A sum of squares for the transverse-field Ising model on an infinite comb

Each site has a spin ½ with Pauli matrices X, Y, Z, and a string is a product of these. H is the sum of h over all shifts of the site numbers by multiples of 2. Enclose the ground-state energy per cell, e₀, for
  (a) h = −Z₁Z₂ − 4Z₁Z₃ − 2X₁ − 2X₂
  (b) h = −Z₁Z₂ − Z₁Z₃ − X₁ − 2X₂

Bounds are rounded outwards (lower ones down, upper ones up). Unless stated otherwise, percentages come from the rounded numbers as printed.

(a) Giving each term its own lowest eigenvalue, e₀ ≥ −9. The aim is to write the energy as a constant plus squares A†A, whose means cannot be negative. H is unchanged by shifts. Average the ground state over them, and write ≃ between operators that then have equal means. In A†A, two strings with real coefficients leave a cross term only if they commute, and a relative factor i reverses that. Take
  A₁ = X₁ − 3Z₃Z₅ + iY₃Z₅ + 3Z₁Z₅
    A₁†A₁ = 20 − 6X₁Z₃Z₅ − 6X₃ − 18Z₁Z₃ ≃ 20 − 6X₁Z₃Z₅ − 6X₁ − 18Z₁Z₃
  A₂ = 4 − 3X₁ − 3Z₃Z₅ − 3iY₁Z₃ + iY₃Z₅
    A₂†A₂ = 44 − 24X₁ − 24Z₃Z₅ + 18X₁Z₃Z₅ − 18Z₁Z₃ − 6X₃ ≃ 44 − 30X₁ − 42Z₁Z₃ + 18X₁Z₃Z₅
  A₃ = 9 − 4Z₁Z₂ − 8X₂
    A₃² = 161 − 72Z₁Z₂ − 144X₂
Let W = 9A₁†A₁ + 3A₂†A₂ + A₃², and compare it with the energy term by term:
operator | coefficient in W | in 72h
Z₁Z₂ | −72 | −72
Z₁Z₃ | 9·(−18) + 3·(−42) = −288 | −288
X₁ | 9·(−6) + 3·(−30) = −144 | −144
X₂ | −144 | −144
X₁Z₃Z₅ | 9·(−6) + 3·18 = 0 | 0
1 | 9·20 + 3·44 + 161 = 473 | 0
So 72h ≃ W − 473. As ⟨W⟩ ≥ 0, e₀ ≥ −473/72 ≥ −6.5695.

For an upper bound, take these blocks side by side (unnormalized, with Z = 1 on ↑), repeated every two sites:
  |↑⟩ + 7|↓⟩ on site 1, with ⟨X₁⟩ = 7/25, ⟨Z₁⟩ = −24/25
  2|↑⟩ + 3|↓⟩ on site 2, with ⟨X₂⟩ = 12/13, ⟨Z₂⟩ = −5/13
A term's mean is the product of its parts' means in the blocks. This gives ⟨h⟩ = −(−24/25)·(−5/13) − 4·(−24/25)·(−24/25) − 2·(7/25) − 2·(12/13) ≤ −6.4617.

Hence −6.5695 ≤ e₀ ≤ −6.4617, a gap of 1.7% of the trial energy's depth below the spectrum's mean (at 0). A ring of 12 sites gives −6.480 (uncertified). Of the unrounded lower bound's slack in that ring, in shares rounded to add up, the squares in turn hold 36%, 54%, 10%.

(b) Term by term, e₀ ≥ −5. Average as before. Take
  A₁ = 7 − 4Z₃Z₅ − 4X₅ + iZ₁Y₃ − 3Z₁Z₅
    A₁†A₁ = 91 − 56Z₃Z₅ − 56X₅ − 42Z₁Z₅ − 8Z₁X₃Z₅ + 24Z₁Z₃ ≃ 91 − 32Z₁Z₃ − 56X₁ − 42Z₁Z₅ − 8Z₁X₃Z₅
  A₂ = 7 − Z₁Z₃ − 4Z₃Z₅ − 6X₃ − 2iZ₁Y₃ − 2iZ₃Y₄ + Z₁Z₅
    A₂†A₂ = 111 − 46Z₁Z₃ − 58Z₃Z₅ − 80X₃ + 22Z₁Z₅ + 4Z₁X₃Z₅ + 24Y₃Y₄ ≃ 111 − 104Z₁Z₃ − 80X₁ + 22Z₁Z₅ + 4Z₁X₃Z₅ + 24Y₁Y₂
  A₃ = 4Z₁ − 10Z₂ − iY₁ + 8iY₂
    A₃†A₃ = 181 − 80Z₁Z₂ − 8X₁ − 160X₂ − 16Y₁Y₂
Let W = A₁†A₁ + 2A₂†A₂ + 3A₃†A₃:
operator | in W | in 240h
Z₁Z₂ | 3·(−80) = −240 | −240
Z₁Z₃ | −32 + 2·(−104) = −240 | −240
X₁ | −56 + 2·(−80) + 3·(−8) = −240 | −240
X₂ | 3·(−160) = −480 | −480
Z₁Z₅ | −42 + 2·22 = 2 | 0
Z₁X₃Z₅ | −8 + 2·4 = 0 | 0
Y₁Y₂ | 2·24 + 3·(−16) = 0 | 0
1 | 91 + 2·111 + 3·181 = 856 | 0
So 240h ≃ W − 856 − 2Z₁Z₅. As ⟨W⟩ ≥ 0 and no string's mean exceeds 1 in size, e₀ ≥ (−856 − 2)/240 = −3.575.

For an upper bound, take the state, repeated every two sites:
  5|↑↑⟩ + 3|↑↓⟩ + |↓↑⟩ + |↓↓⟩ on sites 1 and 2, with ⟨X₁⟩ = ⟨Z₁Z₂⟩ = 4/9, ⟨Z₁⟩ = ⟨X₂⟩ = 8/9
This gives ⟨h⟩ = −4/9 − (8/9)·(8/9) − 4/9 − 2·(8/9) = −280/81 ≤ −3.4567.

Hence −3.575 ≤ e₀ ≤ −3.4567, a gap of 3.4% of the trial energy's depth below the spectrum's mean (at 0). A ring of 12 sites gives −3.485. The squares hold 36%, 44%, 17%, and the leftover terms 3%.